Exactly solvable pieces for the SU(4) Heisenberg model on the J₁–J₂ square lattice, J = (1, 1/3)

SU(4) spins, each with four colours, sit on the infinite J₁–J₂ square lattice. Its 2D cell has one site (A), and A(1,0) is A shifted by (1,0) cells. Each cell's four bonds form two symmetry classes:
class 1, J₁ = 1: A–A(1,0), A–A(0,1) (first neighbours, making a connected net)
class 2, J₂ = 1/3: A–A(1,1), A–A(1,−1) (second neighbours, making separate nets)
H = Σ J Pᵢⱼ counts each bond once, and Pᵢⱼ swaps two sites' colours. Bound the ground-state energy per site, e.

Decimal bounds are rounded outwards (lower ones down, upper ones up). Gaps and percentages come from the printed numbers.

Let pₖ be the mean of ⟨P⟩ over class k. The classes have 2 and 2 bonds per site, so e = 2p₁ + (2/3)p₂. An operator inequality on a small piece, averaged over its symmetry copies, constrains p₁ and p₂ in any state. Minimizing e under such constraints gives a lower bound. A piece's sites are numbered as listed. The sum C of all swaps within a set equals Σ (column − row) over the boxes of its Young diagram, which has at most four rows, and subsets' diagrams combine by the Littlewood–Richardson rule. Diagrams are given by row lengths, in the order of the C terms.

Single bonds allow −1 ≤ p₁, p₂ ≤ 1, so e ≥ −8/3, with the optimum p = (−1, −1).

Stars.
(a) On the four-arm star {A, A(1,0), A(−1,0), A(0,1), A(0,−1)}, P₁₂+P₁₃+P₁₄+P₁₅ = C(1…5) − C(2…5) has minimum −3, at [2,1³] [2,1,1] (C = −5, −2), and next −2, for example at [2,2,1] [2,2] (C = −2, 0). Its four bonds of class 1 give 4p₁ ≥ −3, which the last optimum's −4 violates.
(b) On the eight-arm star {A, A(1,0), A(−1,0), A(0,1), A(0,−1), A(1,1), A(1,−1), A(−1,1), A(−1,−1)}, P₁₂+P₁₃+P₁₄+P₁₅+P₁₆+P₁₇+P₁₈+P₁₉ = C(1…9) − C(2…9) has minimum −3, at [3,3,2,1] [3,3,2] (C = −3, 0), [4,2,2,1] [4,2,2] (C = −1, 2), [4,3,1,1] [4,3,1] (C = 1, 4) and others, and next −2. Its bonds 1–2, 1–3, 1–4, 1–5 (class 1) and 1–6, 1–7, 1–8, 1–9 (class 2) give 4p₁ + 4p₂ ≥ −3, which the last optimum's −8 violates.
By (a) and (b), e = (1/3)(4p₁) + (1/6)(4p₁ + 4p₂) ≥ −1 − 1/2 = −3/2, now at p = (−3/4, 0).

Simplices gain nothing, as p = (−3/4, 0) still satisfies the one inequality kept for these pieces: 2p₁ + p₂ ≥ −3, from equal weights on the triangle {A, A(1,0), A(0,−1)}.

Complete multipartite pieces.
(c) On the complete bipartite graph of 2 + 4 sites {A, A(1,0), A(0,1), A(0,−1), A(1,1), A(1,−1)}, P₁₃+P₁₄+P₁₅+P₁₆+P₂₃+P₂₄+P₂₅+P₂₆ = C(1…6) − C(3…6) − C(1,2) has minimum −4, at [2,2,1,1] [2,2] [1,1] (C = −5, 0, −1), [3,1³] [3,1] [1,1] (C = −3, 2, −1), [2,2,1,1] [2,1,1] [2] (C = −5, −2, 1) and others, and next −3. Its bonds 1–3, 1–4, 2–5, 2–6 (class 1) and 1–5, 1–6, 2–3, 2–4 (class 2) give 4p₁ + 4p₂ ≥ −4, which the last optimum's −3 satisfies.
They gain nothing, as p = (−3/4, 0) still satisfies all 4 inequalities kept for these pieces. The others aren't listed here.

Pieces with weighted inner bonds gain nothing, as p = (−3/4, 0) still satisfies all 59 inequalities kept for these pieces, which aren't listed here.

Trial states give upper bounds.
A group of n sites, antisymmetrized in n colours, has P = −1 inside. Between groups of n and m sites with s colours in common, ⟨P⟩ = s/(nm).
Colour {A, A(1,0), A(1,−1)} with 1,2,3, {A(−1,0), A(0,1), A(−1,1)} with 2,3,4 and {A(1,1), A(0,2), A(1,2)} with 1,2,4, and repeat by (3,0) and (1,3). Then p₁ = (6 × (−1) + 12 × 2/9)/18 = −5/27 and p₂ = (3 × (−1) + 15 × 2/9)/18 = 1/54, so e ≤ −29/81 < −0.3580.
Colour {A, A(−1,0), A(0,−1), A(−1,−1)} with 1,2,3,4, and repeat by (2,0) and (0,2). Then p₁ = (4 × (−1) + 4 × 1/4)/8 = −3/8 and p₂ = (2 × (−1) + 6 × 1/4)/8 = −1/16, so e ≤ −19/24 < −0.7916.
Random colours have e = 2/3, and the second state gains 35/24 on that.

Each row keeps the pieces above it, except in the last column. Gaps run from the exact fractions above to the −19/24 of the second state, relative to that gain.
pieces added | inequalities kept for these pieces (the strongest for each left side) | e ≥ | gap | e ≥ from these and single bonds
single bonds | 4 | −2.6667 | 129% | −2.6667
stars | 7 | −1.5000 | 49% | −1.5000
simplices | 1 | −1.5000 | 49% | −2.6667
complete multipartite pieces | 4 | −1.5000 | 49% | −2.0000
pieces with weighted inner bonds | 59 | −1.5000 | 49% | −1.6667
The last column also rests on:
  4p₁ − p₂ ≥ −3, from weights 2 (1–2, 1–3) and −1 (2–3) on the triangle {A, A(1,0), A(0,1)}
  8p₁ + 12p₂ ≥ −8, from weights 2 (1–2, 1–3, 1–4, 1–5, 1–6, 1–7, 1–8, 1–9) and 1 (6–8, 6–9, 7–8, 7–9) on the 9-site piece {A, A(1,1), A(1,−1), A(−1,1), A(−1,−1), A(1,0), A(−1,0), A(0,1), A(0,−1)}
  for complete multipartite pieces, e = (4/3)p₁ + (1/6)(4p₁ + 4p₂) ≥ −4/3 − 2/3 = −2
  for pieces with weighted inner bonds, e = (1/3)(4p₁ − p₂) + (1/12)(8p₁ + 12p₂) ≥ −1 − 2/3 = −5/3
Of the inequalities kept in all rows together, 65 aren't printed above, as no bound in the table needs them.

So −1.5000 ≤ e ≤ −0.7916. The second state leaves slack 3/2 in (a) and 5/4 in (b). Multiplied by 1/3 and 1/6, that is 71% and 29% of the gap of 17/24. With e ≤ −19/24, single bonds and the lettered inequalities force −0.750 ≤ p₁ ≤ −0.218; p₂ ≥ −0.532. Separable pairs have p₁ ≥ 0, so there are entangled bonds in class 1.

Varying J₂ alone also uses:
  4p₂ ≥ −3, from equal weights on the four-arm star {A, A(1,1), A(1,−1), A(−1,1), A(−1,−1)}
  8p₁ + 12p₂ ≥ −8, as above
The bound is then a broken line:
J₂ | optimal p | e ≥
0 to 1 | (−3/4, 0) | −3/2
1 to 3/2 | (−1/4, −1/2) | −1/2 − J₂
3/2 to 2 | (1/8, −3/4) | 1/4 − (3/2)J₂